Ground-state conditions that use the Hamiltonian: 4 electrons in 6 orbitals of VO(NH)₂⁻ with its V–N5 bond stretched to 2.55 Å

VO(NH)₂⁻, trigonal planar at the metal, with its V–N5 bond stretched from 1.70 to 2.55 Å. Bond lengths in Å: V–N3 1.70. We keep 4 electrons in 6 delocalized RHF/def2-SVP orbitals, named by their main parts, and freeze the other 44. Filled in the mean field: 1 = p(O) − π(V–N5), 2 = p(O) + π(V–N5). Empty: 3 = π*(V–N5), 4 = sd(V), 5 = π*(V–N3), 6 = d(V).

H = Σ h_pq E_pq + ½ Σ (pq|rs)(E_pq E_rs − δ_qr E_ps), where E_pq = a_p†a_q + b_p†b_q, and a and b annihilate up and down electrons. Our bounds are for this finite model, defined by these rounded integrals, with h_pq = h_qp, (pq|rs) = (qp|rs) = (rs|pq) and all others zero. Repulsion integrals under 5 were replaced by their mean field. All energies are in millihartree.
h11 = −1431, h22 = −1260, h33 = −696, h44 = −971, h55 = −1229, h66 = −1244, h13 = 65, h15 = 35, h23 = −241, h25 = 41, h35 = −67, h46 = −215
(11|11) = 545, (11|22) = 380, (11|33) = 210, (11|44) = 301, (11|55) = 411, (11|66) = 384, (22|22) = 459, (22|33) = 308, (22|44) = 348, (22|55) = 470, (22|66) = 488, (33|33) = 536, (33|44) = 235, (33|55) = 260, (33|66) = 287, (44|44) = 313, (44|55) = 376, (44|66) = 379, (55|55) = 574, (55|66) = 531, (66|66) = 584
(12|12) = 88, (13|13) = 21, (14|14) = 9, (15|15) = 60, (16|16) = 6, (23|23) = 96, (24|24) = 14, (25|25) = 29, (26|26) = 10, (35|35) = 11, (45|45) = 8, (46|46) = 38, (56|56) = 18
(11|12) = 68, (11|13) = 5, (11|15) = 61, (11|23) = 93, (11|25) = 27, (11|35) = 30, (11|46) = 35, (22|12) = −68, (22|13) = −45, (22|15) = −33, (22|23) = 92, (22|25) = −32, (22|35) = 13, (22|46) = 72, (33|12) = −44, (33|15) = −21, (33|23) = −94, (33|25) = −13, (33|35) = 5, (33|46) = 8, (44|12) = −44, (44|13) = −32, (44|15) = −32, (44|23) = 65, (44|25) = −23, (44|35) = 7, (44|46) = 53, (55|12) = −67, (55|13) = −53, (55|15) = −54, (55|23) = 124, (55|25) = −36, (55|35) = 9, (55|46) = 88, (66|12) = −96, (66|13) = −64, (66|15) = −61, (66|23) = 122, (66|25) = −37, (66|35) = 13, (66|46) = 97
(12|13) = 38, (12|15) = 63, (12|23) = −20, (12|25) = 29, (12|35) = 6, (12|46) = −30, (13|15) = 29, (13|23) = −29, (13|25) = 13, (13|46) = −20, (15|23) = −11, (15|25) = 21, (15|46) = −22, (23|25) = −10, (23|35) = 5, (23|46) = 37, (25|35) = 8, (25|46) = −15

We want to raise a lower bound on the energy E of the lowest singlet by using that it is an eigenstate, and not just any state. The variational 2-RDM (two-electron reduced density matrix) lower bound, or bootstrap, is a semidefinite program. Its unknowns are the one- and two-body moments (expectation values), and it minimizes ⟨H⟩ under conditions that the true state meets. The moments that it finds, the minimizer, need not be those of any state. They can be taken real, and averaged over spin rotations and the changes of orbitals' signs that leave H unchanged. They obey the sum rules ⟨N⟩ = 4, ⟨E_pq N⟩ = 4⟨E_pq⟩ and ⟨S²⟩ = 0, with ⟨b_p†a_q S₊⟩ = 0 since S₊ = Σ a_p†b_p annihilates a singlet. The usual conditions are ⟨O†O⟩ ≥ 0 for every O that removes two electrons (the P condition), adds two (Q) or moves one (G), and each splits into a singlet and a triplet block by the spin of O. We first tried the removal, attachment and spin-flip conditions below on top of P, Q and G, with thresholds just under the exact ones, but together they closed only 1% of the gap. So, to give them more to do, we start with P and Q alone. At each step we try further conditions, going on to larger ones, up to a limit, if none gains much. We shortlist them by their results, and from that list keep the cheapest that gains at least two thirds as much as the best.

For orbital 1, say, α1 = a1†a1, β1 = b1†b1, α1′ = 1 − α1, n1 = E11, m1 = 2 − n1, S1 is its spin, and z1, s1 and d1 project on zero, single and double occupation. A configuration lists the number of electrons in each orbital. The upper bound comes from a trial state, here the lowest singlet eigenvector, at −3083.359. Its main configurations, with their weights rounded down, are 220000 77.1%, 211000 8.8%, 202000 5.4%, 111010 1.4%, 120010 0.96%, 021010 0.83%. Numbers are computed in floating point unless they are called proved. Proved bounds are rounded outwards. Unproved energies and gains can be off by 1 in their last digit, as we round them so that they add up. Working uses the printed numbers, an expectation value given without working uses the unrounded moments, and a 0 may be a small number rounded.

If O takes the state into sectors whose energies are all at least E + Δ, then ⟨O†[H, O]⟩ ≥ Δ⟨O†O⟩. With O a combination of single annihilators (removal) or creators (attachment), this is a matrix condition on the two-body moments, as in the extended Koopmans theorem. For spin flips, O is a combination of the a_p†b_q, and we add the same inequality for O†, which cancels the three-body terms.

We need proved thresholds Δ. The trial state proves E ≤ −3083.358, and P, Q and G prove these bounds on the neighbouring sectors, all rounded outwards.
Removing an electron gives a doublet, at least −2989.211. So removal energies are at least −2989.211 − (−3083.358) ≥ 94.
Adding an electron gives a doublet, at least −2924.837. So attachment energies are at least −2924.837 − (−3083.358) ≥ 158.
Flipping a spin gives a triplet, at least −3078.408. So spin-flip energies are at least −3078.408 − (−3083.358) ≥ 4.

Step 1. P and Q give −3216.199, which leaves a gap of 132.840. We show a few of the moments, rounded, in units of 10⁻³. We mostly pick ones that differ a lot from the trial state's, or that a test below depends on.
moment | meaning | trial state | minimizer
m2 | holes in orbital 2 | 272 | 964
n3 | electrons in π*(V–N5) | 263 | 653
n6 | electrons in d(V) | 6 | 450
z1 | orbital 1 empty | 20 | 269
m1m2 | holes in orbital 1 times holes in orbital 2 | 46 | 897
n3n6 | electrons in π*(V–N5) times electrons in d(V) | 0 | 698
E64 | an electron from sd(V) to d(V) | 8 | 321
Against the trial state, the minimizer changes the terms of H that move no electrons by +257.54. Among the others, it saves most on moving an electron from sd(V) to d(V) (−81.22), then an electron from orbital 1 to orbital 2 (−68.18), then an electron from orbital 1 to π*(V–N5) (−47.72).
With K = n3 + n4 + n5 + n6 electrons excited, ⟨K(K − 1)⟩/⟨K⟩ would be 1 for double excitations alone. It is 0.79 in the trial state and 1.85 in the minimizer, whose excitations come in larger bunches.

The largest Δ at which each condition holds in the trial state is 101 for removal, 249 for attachment and 11 for spin flips, and in the minimizer −93, −34 and −5. That leaves out the eigenvectors of the right-hand side's matrix with eigenvalues under 0.0001.

At each step we search separately for broken removal, attachment and spin-flip inequalities, and reserve up to two numbered tests for them in this step, and up to one in each later step, even if other kinds of test promise more. To find the other numbered tests, we scan thousands of simple inequalities at the minimizer, and pick a few that it breaks, favouring short ones with a large estimated gain.

(1) This tests the energy of removing an electron from orbital 2 and π*(V–N5), with O = −b2 + 2 b3. We write out the commutator's largest terms, with the moments as plain numbers, and add the others last.
⟨O†[H, O]⟩ = ⟨651 m2n3 − 801 n3 + 325 m1n3 − 452 n3n6 + 1647 E32n3 − 2332 d3 − 389 n3n5 + …⟩ = 651(0.9785) − 801(0.6527) + 325(1.0951) − 452(0.6979) + 1647(0.1413) − 2332(0.0693) − 389(0.3301) + (−95.06) ≈ 2.29
⟨O†O⟩ = ⟨1 − ½ m2 + 2 n3 − 2 E32⟩ = 2.3361
With Δ = 94, ⟨O†[H, O]⟩ − Δ⟨O†O⟩ = 2.29 − 94(2.3361) ≈ −217.3, which is impossible. The trial state gives 23.92.

(2) This tests the energy of adding an electron to orbitals 1, 2 and 5, with O = 3 a1† + 2 a2† + a5†.
⟨O†[H, O]⟩ = ⟨−2108.25 m1m2 − 5496 z1 + 4647.5 E21m1 + 777.75 m1n3 − 1425 m1 + 1335 m1n6 + 1623.5 E52m1 + …⟩ = −2108.25(0.8974) − 5496(0.2693) + 4647.5(0.2238) + 777.75(1.0951) − 1425(0.5857) + 1335(0.4607) + 1623.5(0.3277) + 1178.06 ≈ 10.3
⟨O†O⟩ = ⟨1 + (9/2) m1 + 2 m2 − ½ n5 − 6 E21 − 3 E51 − 2 E52⟩ = 6.2477
With Δ = 158, ⟨O†[H, O]⟩ − Δ⟨O†O⟩ = 10.3 − 158(6.2477) ≈ −976.84, which is impossible. The trial state gives 330.57. Mixing in 976.84/1307.41 ≈ 75% of the trial state would repair it, so alone it can close at most that much of the gap.

(3) An orbital that is empty or doubly occupied acts as a spin ½ (Anderson's pseudospin), which adding a pair flips. W = ¼[(n1 − 1)(n2 − 1) − (E12² + E21²)] is a product of the pseudospins of orbitals 1 and 2. It is ¼ or −¾ if neither is singly occupied, and otherwise 0. So W ≤ ¼(1 − s2).
⟨¼(1 − s2) − W⟩ = ⟨¼ m1 + ½ z2 − ¼ m1m2 + ½ E21²⟩ = ¼(586) + ½(269) − ¼(897) + ½(−372) ≈ −129, which is impossible. The trial state gives 49.

Erdahl's T1 condition is ⟨O†O + OO†⟩ ≥ 0 for any sum O of products of three annihilators. The three-body terms cancel. Braces limit O to some orbitals. We can ask that a few orbitals have a positive reduced density matrix, with only the electron numbers and spins that the other orbitals can complete. Its higher moments are new unknowns, shared with any other condition on those orbitals.
A condition's cost is its number of Lagrange multipliers: one for an equation or inequality, and r(r + 1)/2 for each spin block with r rows, which makes 2034 for P, Q and G. Its least eigenvalue is that of its matrix at the current minimizer, in the moments' units, with a row for each distinct product of operators. Its gain is the rise in the bound when we add it and solve again. A density matrix has a row for each allowed state. Higher moments are chosen to make the least eigenvalue as large as possible, even where kept conditions share them.
To search for good orbitals for a type of condition, we estimate the gains of many choices, solve with up to three of the most promising, and list the best. Other candidates may just take the orbitals of a numbered test. In all we solve with 14 conditions, and list 10.
condition | cost | least eigenvalue | gain
(1) alone | 1 | – | 60.209
(2) alone | 1 | – | 44.452
density matrix of {1,3} | 15 | −53 | 12.158
removal energies ≥ 94 | 21 | – | 70.952
attachment energies ≥ 158 | 21 | – | 51.107
(3) for every choice of orbitals | 30 | – | 3.178
T1 on {1,2,3} | 37 | −355 | 52.274
triplet G | 666 | −122 | 5.391
spin-flip energies ≥ 4 | 666 | – | 12.305
singlet G | 666 | −717 | 125.922
We keep singlet G, and the gap falls to 6.918.

Step 2. The unit is now 10⁻⁴.
moment | meaning | trial state | minimizer
d4 | sd(V) doubly occupied | 43 | 105
m1m2 | holes in orbital 1 times holes in orbital 2 | 460 | 1317
m1n3 | holes in orbital 1 times electrons in π*(V–N5) | 765 | 1544
S1·S4 | spin correlation of orbital 1 and sd(V) | 0 | 50
E21 | an electron from orbital 1 to orbital 2 | 462 | 463
⟨K(K − 1)⟩/⟨K⟩ is 1.24, against 0.79 in the trial state.

(4) The spin of orbital 1 can couple to sd(V) only while that holds one electron, and S1·S4 is −¾ in a singlet and ¼ in a triplet. So S1·S4 ≤ ¼ s4.
⟨¼ s4 − S1·S4⟩ = ¼(49) − 50 ≈ −38, which is impossible. The trial state gives 6.8. So alone it can close at most 38/44.8 ≈ 85% of the gap.

(5) An odd number of electrons in π*(V–N5) leaves a net spin. With Y = n3 − 1 and T = S3 + 2 S4 + 2 S6, Y + 2Tz is odd, so its square is at least 1, and averaging over rotations gives 3Y² + 4T² ≥ 3.
⟨Y²⟩ = ⟨1 − n3 + 2 d3⟩ = 10000 − 2727 + 2(706) = 8685
⟨T²⟩ = ⟨¾ s3 + 3 s4 + 3 s6 + 4 S3·S4 + 4 S3·S6 + 8 S4·S6⟩ = ¾(1316) + 3(49) + 3(126) + 4(−44) + 4(−85) + 8(−33) = 732
⟨3Y² + 4T² − 3⟩ = 3(8685) + 4(732) − 30000 = −1017, which is impossible. The trial state gives 0.

The stability condition is ⟨[O†, [H, O]]⟩ ≥ 0 for every combination O of the E_pq, which keeps N and S and so can't lower the energy.
We solve with 15 conditions, and list 11.
condition | cost | least eigenvalue | gain
(5) alone | 1 | – | 0.074
(4) alone | 1 | – | 0.100
density matrix of {1,4} | 15 | −19 | 0.100
attachment energies ≥ 158 | 21 | – | 0.000
removal energies ≥ 94 | 21 | – | 0.000
T1 on {1,2,3} | 37 | −185 | 1.429
(5) for every choice of orbitals | 60 | – | 0.074
density matrix of {1,2,3} | 91 | −27 | 2.775
triplet G | 666 | −167 | 1.288
spin-flip energies ≥ 4 | 666 | – | 0.000
stability condition | 666 | – | 0.000
The last addition has cut the gain of attachment energies ≥ 158 from 51.107 to 0.000. We keep the density matrix of {1,2,3}, and the gap falls to 4.143.

Step 3.
moment | meaning | trial state | minimizer
d4 | sd(V) doubly occupied | 43 | 160
n4 | electrons in sd(V) | 114 | 366
S2·S4 | spin correlation of orbital 2 and sd(V) | 0 | −54
S3·S6 | spin correlation of π*(V–N5) and d(V) | 0 | −110
E21 | an electron from orbital 1 to orbital 2 | 462 | 487
⟨K(K − 1)⟩/⟨K⟩ is 1.08, against 0.79 in the trial state.

(6) This tests the energy of flipping a spin in sd(V) and d(V), with O = a4†b4 + a6†b6.
⟨[O†, [H, O]]⟩ = ⟨(112/3) S2·S4 + 24 S1·S4 + (64/3) S4·S5 + (80/3) S2·S6 + 48 S5·S6 + 16 S1·S6⟩ = (112/3)(−0.0054) + 24(0.005) + (64/3)(0.0033) + (80/3)(−0.0024) + 48(0.001) + 16(0.0028) ≈ 0.02
⟨O†O + OO†⟩ = ⟨n4 + n6 − 2 d4 − 2 d6 + (8/3) S4·S6⟩ = 0.0152
With Δ = 4, ⟨[O†, [H, O]]⟩ − Δ⟨O†O + OO†⟩ = 0.02 − 4(0.0152) ≈ −0.04, which is impossible. The trial state gives 0.

(7) The spin of sd(V) can't pair fully with orbital 2 and π*(V–N5) at once. They have spin j ≤ 1, and its product with a spin ½ is at least −(j + 1)/2. So S4·(S2 + S3) ≥ −s4.
⟨s4 + S2·S4 + S3·S4⟩ = 47 + (−54) + (−47) = −54, which is impossible. The trial state gives 27.

We solve with 12 conditions, and list 9.
condition | cost | least eigenvalue | gain
(6) alone | 1 | – | 0.004
removal energies ≥ 94 | 21 | – | 0.025
attachment energies ≥ 158 | 21 | – | 0.000
T1 on {1,3,5} | 37 | −38 | 0.066
(7) for every choice of orbitals | 60 | – | 0.095
density matrix of {1,2,5} | 91 | −13 | 1.499
density matrix of {2,3,4} | 91 | −5.3 | 0.228
triplet G | 666 | −123 | 0.808
spin-flip energies ≥ 4 | 666 | – | 0.032
We keep the density matrix of {1,2,5}, and the gap falls to 2.644.

Step 4.
moment | meaning | trial state | minimizer
d4 | sd(V) doubly occupied | 43 | 135
n4 | electrons in sd(V) | 114 | 299
m1n4 | holes in orbital 1 times electrons in sd(V) | 25 | 287
E21 | an electron from orbital 1 to orbital 2 | 462 | 555
E64m2 | an electron from sd(V) to d(V), times holes in orbital 2 | 135 | 238
Against the trial state, the minimizer changes the terms of H that move no electrons by +7.73. Among the others, it saves most on moving an electron from orbital 1 to orbital 2 (−3.97), then an electron from sd(V) to d(V) (−1.69), then two electrons from orbital 1 to π*(V–N5) and π*(V–N3) (−1.45).
⟨K(K − 1)⟩/⟨K⟩ is 0.94, against 0.79 in the trial state.

(8) This tests the energy of removing an electron from sd(V) and d(V), with O = 4 b4 − 3 b6.
⟨O†[H, O]⟩ = ⟨2296 m2n4 − 4116 E64m2 − 2438 n4 + 4740.5 E64 + 2162 m1n4 − 4372 d4 − 2184 n6 + …⟩ = 2296(0.0482) − 4116(0.0238) − 2438(0.0299) + 4740.5(0.0149) + 2162(0.0287) − 4372(0.0135) − 2184(0.0179) + 35.69 ≈ 10.07
⟨O†O⟩ = ⟨8 n4 + (9/2) n6 − 12 E64⟩ = 0.1412
With Δ = 94, ⟨O†[H, O]⟩ − Δ⟨O†O⟩ = 10.07 − 94(0.1412) ≈ −3.2, which is impossible. The trial state gives 5.64. So alone it can close at most 3.2/8.84 ≈ 36% of the gap.

T2 is like T1, but for products of a creator followed by two annihilators.
(9) This tests the amplitude for moving an electron from orbital 1 to π*(V–N3) with the T2 operators u = E41a4, v = E45a4, w = n4a1 and x = n4a5, writing (u,v) for ⟨u†v + vu†⟩.
(u,u) = ⟨n4 − d4 − 2 S1·S4⟩ = 299 − 135 − 2(32) = 100
(v,v) = ⟨n4 − d4 − 2 S4·S5⟩ = 299 − 135 − 2(20) = 124
(w,w) = ⟨n4 + 2 d4⟩ = 299 + 2(135) = 569
(x,x) = ⟨n4 + 2 d4⟩ = 299 + 2(135) = 569
(u,v) = ⟨½ E51n4 + E41E54⟩ = ½(−15) + (−35) = −42.5
(u,w) = ⟨−½ n4 − d4⟩ = −½(299) − 135 = −284.5
(u,x) = 0
(v,w) = 0
(v,x) = ⟨−½ n4 − d4⟩ = −½(299) − 135 = −284.5
(w,x) = 0
For O = 2u + 2v + w + x, (O,O) = 4(100) + 4(124) + 569 + 569 + 8(−42.5) + 4(−284.5) + 4(0) + 4(0) + 4(−284.5) + 2(0) = −582, which is impossible. The trial state gives 162. So alone it can close at most 582/744 ≈ 78% of the gap.

T2′ extends T2 by letting each of its two squares add its own single annihilators, on any of the same orbitals, to O. Three sets in braces give the orbitals for each of O's three factors. Doublet or quartet limits O to that spin.
We solve with 30 conditions, and list 12. From a long list like this one we also drop some at random, but never the best of all.
condition | cost | least eigenvalue | gain
(9) alone | 1 | – | 0.063
(8) alone | 1 | – | 0.024
(9) with any coefficients | 10 | −60 | 0.063
attachment energies ≥ 158 | 21 | – | 0.000
removal energies ≥ 94 | 21 | – | 0.025
quartet T2 on {1,2,5}†{1,3,5}{2,3,5} | 171 | −45 | 0.611
T1 on {1,2,3,5} | 220 | −69 | 0.480
T2′ on {1,2,5}†{3}{1,2,3,5} | 480 | −53 | 0.291
spin-flip energies ≥ 4 | 666 | – | 0.244
triplet G | 666 | −80 | 0.435
T1 on {1,2,3,4,5} | 875 | −87 | 0.828
T1 on {1,2,5}{1,3,5}{1,3,4,6} | 1126 | −50 | 0.851
The last addition has raised the gain of spin-flip energies ≥ 4 from 0.032 to 0.244. We keep quartet T2 on {1,2,5}†{1,3,5}{2,3,5}, and the gap falls to 2.033.

Step 5.
moment | meaning | trial state | minimizer
n4 | electrons in sd(V) | 114 | 313
n6 | electrons in d(V) | 58 | 196
S1·S6 | spin correlation of orbital 1 and d(V) | 0 | −22
E21 | an electron from orbital 1 to orbital 2 | 462 | 554
E21n6 | an electron from orbital 1 to orbital 2, times electrons in d(V) | 39 | 179
⟨K(K − 1)⟩/⟨K⟩ is 0.91, against 0.79 in the trial state.

(10) This tests the amplitude for moving an electron from orbital 1 to orbital 2 with the G operators u = b1†a6 and v = b2†a6.
⟨u†u⟩ = ⟨β1′α6⟩ = ⟨¼ m1n6 + ⅓ S1·S6⟩ = ¼(98) + ⅓(−22) ≈ 17.2
⟨v†v⟩ = ⟨β2′α6⟩ = ⟨¼ m2n6 + ⅓ S2·S6⟩ = ¼(267) + ⅓(−18) ≈ 61
⟨u†v⟩ = ⟨−b2†b1α6⟩ = ⟨−⅓ E21n6 − ⅙ E61E26⟩ = −⅓(179) − ⅙(−63) ≈ −49
For O = 3u + 2v, ⟨O†O⟩ = 9(17.2) + 4(61) + 12(−49) ≈ −189, which is impossible. The trial state gives 21.6.

We solve with 10 conditions, and list 7.
condition | cost | least eigenvalue | gain
(10) alone | 1 | – | 0.046
removal energies ≥ 94 | 21 | – | 0.023
attachment energies ≥ 158 | 21 | – | 0.000
density matrix of {1,2,3,5} | 507 | −5.5 | 1.576
triplet G | 666 | −45 | 0.269
spin-flip energies ≥ 4 | 666 | – | 0.526
T1 on {1,2,3,4,5} | 875 | −32 | 0.352
The last addition has raised the gain of spin-flip energies ≥ 4 from 0.244 to 0.526. We keep the density matrix of {1,2,3,5}, and the gap falls to 0.457.

How much does the threshold matter? The least removal energy, from the sectors' lowest eigenvalues, is 95.4. We impose the removal condition with several thresholds, valid or not.
Δ | bound at the start | with our other additions
−6 | −3215.548 | −3083.816
94 | −3145.247 | −3083.816
106 | −3131.907 | −3083.661
121 | −3114.897 | −3080.922
201 | over 100 above the trial state | over 100 above the trial state
From Δ = 121 on, a result lies above the trial state's −3083.359. So a threshold that is only guessed can give a false bound.

Our five additions cost 1526. Leaving out each addition in turn would lose 25.231, 0.000, 0.000, 0.000 and 1.576. So quartet T2 on {1,2,5}†{1,3,5}{2,3,5}, for one, could now be dropped. For comparison, P, Q and G leave 5.630 alone, or 0.070 with all of T2′.

For the conditions that we kept, the Lagrange multipliers write H as a constant plus terms with nonnegative expectation values (a sum-of-squares certificate, too long to print). Rounding them and the trial state, checking in exact arithmetic and rounding the result outwards proves −3083.816 ≤ E ≤ −3083.358.
Evaluating the certificate in the trial state shows where the remaining gap is, rounded so as to add up: 0.235 in P, 0.040 in Q, 0.144 in singlet G, 0.004 in the density matrix of {1,2,3}, 0.004 in the density matrix of {1,2,5} and 0.030 in the density matrix of {1,2,3,5}. The other condition has under 0.001.